Casimir bounds for Fe₉ as a polyhedron of 6 triangles, 1 quadrilateral and 2 pentagons

Sites 1, 2, 4, 5, 7, 8, 9 are Fe²⁺ (s = 2); sites 3, 6 are Fe³⁺ (s = 5/2). H = Σ J Sᵢ·Sⱼ over 16 bonds (model values, cm⁻¹):
J = 20 on 2–3, 3–4, 3–5, 5–6, 6–7, 6–8
J = 2 on 1–8, 4–5, 4–9, 5–8
J = −2 on 1–2, 1–4, 2–4, 7–8, 7–9, 8–9
Bound E₀, the lowest of its 2,812,500 energies, by splitting H into solvable pieces.

Bounds are rounded outwards (lower ones down, upper ones up). Gaps, the slack and its shares come from the printed numbers.

If H is a sum of pieces, E₀ is at least the sum of their lowest eigenvalues. S(A) sums the spins on the sites A, so S(A)² = Σ s(s+1) + 2Σ Sᵢ·Sⱼ. Two such spins of sizes a and b, coupled to c (written a ⊗ b → c), have S(A)·S(B) = [c(c+1) − a(a+1) − b(b+1)]/2. Images are under (1 9)(2 7)(3 6)(4 8).

Minimizing each bond, E₀ ≥ −6×2×2×2 − 4×2×2×(2 + 1) − 6×20×2×(5/2 + 1) = −936. That would need S₅·S(3,4,6,8) = −2×7 − 2×6 = −26, below its minimum −20.

A star is a site with some of its neighbours. A linear program shares the couplings among stars:
  20 S₃·S(2,4,5) ≥ −20×(5/2)×(6 + 1) = −350; likewise S₆·S(5,7,8)
  2 S₄·S(5,9) ≥ −2×2×(4 + 1) = −20; likewise S₈·S(1,5)
  −2 S₁·S₂ ≥ −2×2×2 = −8; likewise S₇·S₉
  −2 S₁·S₄ ≥ −2×2×2 = −8; likewise S₈·S₉
  −2 S₂·S₄ ≥ −2×2×2 = −8; likewise S₇·S₈
So E₀ ≥ −2×350 − 2×20 − 2×8 − 2×8 − 2×8 = −788. No weights do better: ⟨Sᵢ·Sⱼ⟩ = 4 on 1–2, 1–4, 2–4, 7–8, 7–9, 8–9; −6 on 1–8, 4–9; −7 on 2–3, 6–7; −5 on 3–4, 6–8; −5.5 on 3–5, 5–6; −4 on 4–5, 5–8 obeys all such inequalities at this energy. But it makes S(3,4,5)² = 20.75 + 2×(−5 − 5.5 − 4) = −8.25, below its minimum 0.75.

Adding triangles:
  18 S₃·S(2,4,5) ≥ −18×(5/2)×(6 + 1) = −315; likewise S₆·S(5,7,8)
  S(3,4,5)² ≥ (1/2)×(3/2) = 0.75; likewise S(5,6,8)²
  −2 S₁·S₂ ≥ −2×2×2 = −8; likewise S₇·S₉
  −2 S₁·S₄ ≥ −2×2×2 = −8; likewise S₈·S₉
  2 S₁·S₈ ≥ −2×2×(2 + 1) = −12; likewise S₄·S₉
  2 S₂·S₃ ≥ −2×2×(5/2 + 1) = −14; likewise S₆·S₇
  −2 S₂·S₄ ≥ −2×2×2 = −8; likewise S₇·S₈
Pairs in several pieces get their full J: 18 + 2 = 20 on 2–3, 3–4, 3–5 (and pairs equivalent by symmetry). Subtract the squares' s(s+1) terms, 2×8.75 + 4×6 = 41.5. So E₀ ≥ −2×315 + 2×0.75 − 2×8 − 2×8 − 2×12 − 2×14 − 2×8 − 41.5 = −770. Bicliques such as S(4,8)·S(1,5,9) gain nothing.

S(A)², S(B)² and S(A)·S(B) commute, so mixed pieces are solvable too, bonded or not:
  −0.7 S(1,8)·S(2,4,5) + 0.65 S(1,8)² + 0.1 S(2,4,5)² is least at 3 ⊗ 6 → 9: −0.7×18 + 0.65×12 + 0.1×42 = −0.6 [2 images]
  −2 S₂·S(1,4,8) + 0.35 S(1,4,8)² is least at 2 ⊗ 5 → 7: −2×10 + 0.35×30 = −9.5 [2 images]
  20 S₃·S(2,4,5) + 4.05 S(2,4,5)² is least at 5/2 ⊗ 6 → 7/2: 20×(−17.5) + 4.05×42 = −179.9 [2 images]
  −2 S₄·S(1,2,5) + 0.35 S(1,2,5)² is least at 2 ⊗ 5 → 7: −2×10 + 0.35×30 = −9.5 [2 images]
  −3.6 S₂·S(4,5) + 0.9 S(4,5)² is least at 2 ⊗ 4 → 6: −3.6×8 + 0.9×20 = −10.8 [2 images]
  −5.4 S₅·S(2,8) + 1.35 S(2,8)² is least at 2 ⊗ 4 → 6: −5.4×8 + 1.35×20 = −16.2 [2 images]
  −2.7 S₂·S₄ ≥ −2.7×2×2 = −10.8; likewise S₇·S₈
Pairs in several pieces get their full J: 0.7 − 0.7 − 2 = −2 on 1–2, 1–4; 0.7 − 0.7 = 0 on 1–5; 1.3 + 0.7 = 2 on 1–8; 8.1 + 0.2 − 2×2 − 2.7 − 3.6 = −2 on 2–4; 8.1 + 0.7 + 0.2 − 3.6 − 5.4 = 0 on 2–5; 2.7 − 0.7 − 2 = 0 on 2–8; 8.1 + 1.8 + 0.2 − 0.7 − 2 − 5.4 = 2 on 4–5; 2×0.7 − 2×0.7 = 0 on 4–8 (and pairs equivalent by symmetry). Subtract the squares' s(s+1) terms, 40.7×6 = 244.2. So E₀ ≥ −2×0.6 − 2×9.5 − 2×179.9 − 2×9.5 − 2×10.8 − 2×16.2 − 2×10.8 − 244.2 = −718.8.

Any state's mean energy bounds E₀ from above. A collinear state with 3, 6 down frustrates 1–8, 4–5, 4–9, 5–8 and gives −6×100 − 6×8 + 4×8 = −616. In a coupled state Sᵢ acts as gᵢS(A) (projection theorem), with g = 1 at first. Joining A to B adds the energy K times the product S(A)·S(B), where K = Σ J gᵢgⱼ over the bonds between them:
  Align S(1,9) to 4: g = 1/2.
  Align S(2,4,5) to 6: g = 1/3, inner bonds −2×4 + 2×4 = 0.
  Align S(7,8) to 4: g = 1/2, inner bonds −2×4 = −8.
  S(2,4,5) with S₃, 6 ⊗ 5/2 → 7/2: product (15.75 − 42 − 8.75)/2 = −17.5, K = 3×20×(1/3) = 20, energy −350; g scales by (42 − 17.5)/15.75 = 14/9 and −5/9.
  S(2,3,4,5) with S(7,8), 7/2 ⊗ 4 → 15/2: product (63.75 − 15.75 − 20)/2 = 14, K = 2×(1/2)×(14/27) = 14/27, energy 196/27; g scales by (15.75 + 14)/63.75 = 7/15 and 8/15.
  S(2,3,4,5,7,8) with S₆, 15/2 ⊗ 5/2 → 5: product (30 − 63.75 − 8.75)/2 = −21.25, K = 20×(98/405) + 2×20×(4/15) = 1256/81, energy −26690/81; g scales by (63.75 − 21.25)/30 = 17/12 and −5/12.
  S(1,9) with S(2…8), 4 ⊗ 5 → 9: product (90 − 20 − 30)/2 = 20, K = −2×2×(833/2430)×(1/2) + 2×(17/45)×(1/2) + 2×(833/2430)×(1/2) − 2×2×(17/45)×(1/2) = −1751/2430, energy −3502/243.
So E₀ ≤ −8 − 350 + 196/27 − 26690/81 − 3502/243 < −694.65, with S = 9.

method | certified E₀ | relative gap to −708.05
16 bonds | ≥ −936.00 | 32%
+ 87 stars | ≥ −788.00 | 11%
+ 6 triangles | ≥ −770.00 | 8.7%
+ 8 bicliques | ≥ −770.00 | 8.7%
14 pieces as above | ≥ −718.80 | 1.5%
best mixed pieces found (0.5 s) | ≥ −718.28 | 1.4%
SDP, ⟨O†O⟩ ≥ 0 for O linear in the spins (20 moments, <0.1 s) | ≥ −893.98 | 26%
SDP, O quadratic (366 moments, 0.1 s) | ≥ −710.48 | 0.34%
collinear | ≤ −616.00 | 13%
coupled | ≤ −694.65 | 1.9%
matrix-product state (80 multiplets kept, S = 8, 2 s) | ≤ −708.05 | 0

Uncertified ⟨Sᵢ·Sⱼ⟩, averaged over images, in the matrix-product state (coupled state in brackets): 3.31 (3.60) on 1–2, 3.41 (3.60) on 1–4, 2.07 (3.60) on 1–8, −5.89 (−5.75) on 2–3, 3.99 (4.00) on 2–4, −5.88 (−5.75) on 3–4, −5.44 (−5.49) on 3–5, 3.70 (3.81) on 4–5. The last split's slack, −708.05 + 718.8 = 10.75, divides among its pieces by how far their means in that state (from unrounded correlations) exceed their minima:
piece | mean | minimum | share with images
−0.7 S(1,8)·S(2,4,5) + 0.65 S(1,8)² + 0.1 S(2,4,5)² | 1.04 | −0.6 | 31%
20 S₃·S(2,4,5) + 4.05 S(2,4,5)² | −178.47 | −179.9 | 27%
−2 S₂·S(1,4,8) + 0.35 S(1,4,8)² | −8.66 | −9.5 | 16%
−5.4 S₅·S(2,8) + 1.35 S(2,8)² | −15.59 | −16.2 | 11%
−2 S₄·S(1,2,5) + 0.35 S(1,2,5)² | −9.01 | −9.5 | 9%
−3.6 S₂·S(4,5) + 0.9 S(4,5)² | −10.47 | −10.8 | 6%
−2.7 S₂·S₄ | −10.773 | −10.8 | 1%
Rounding makes the shares total 101%.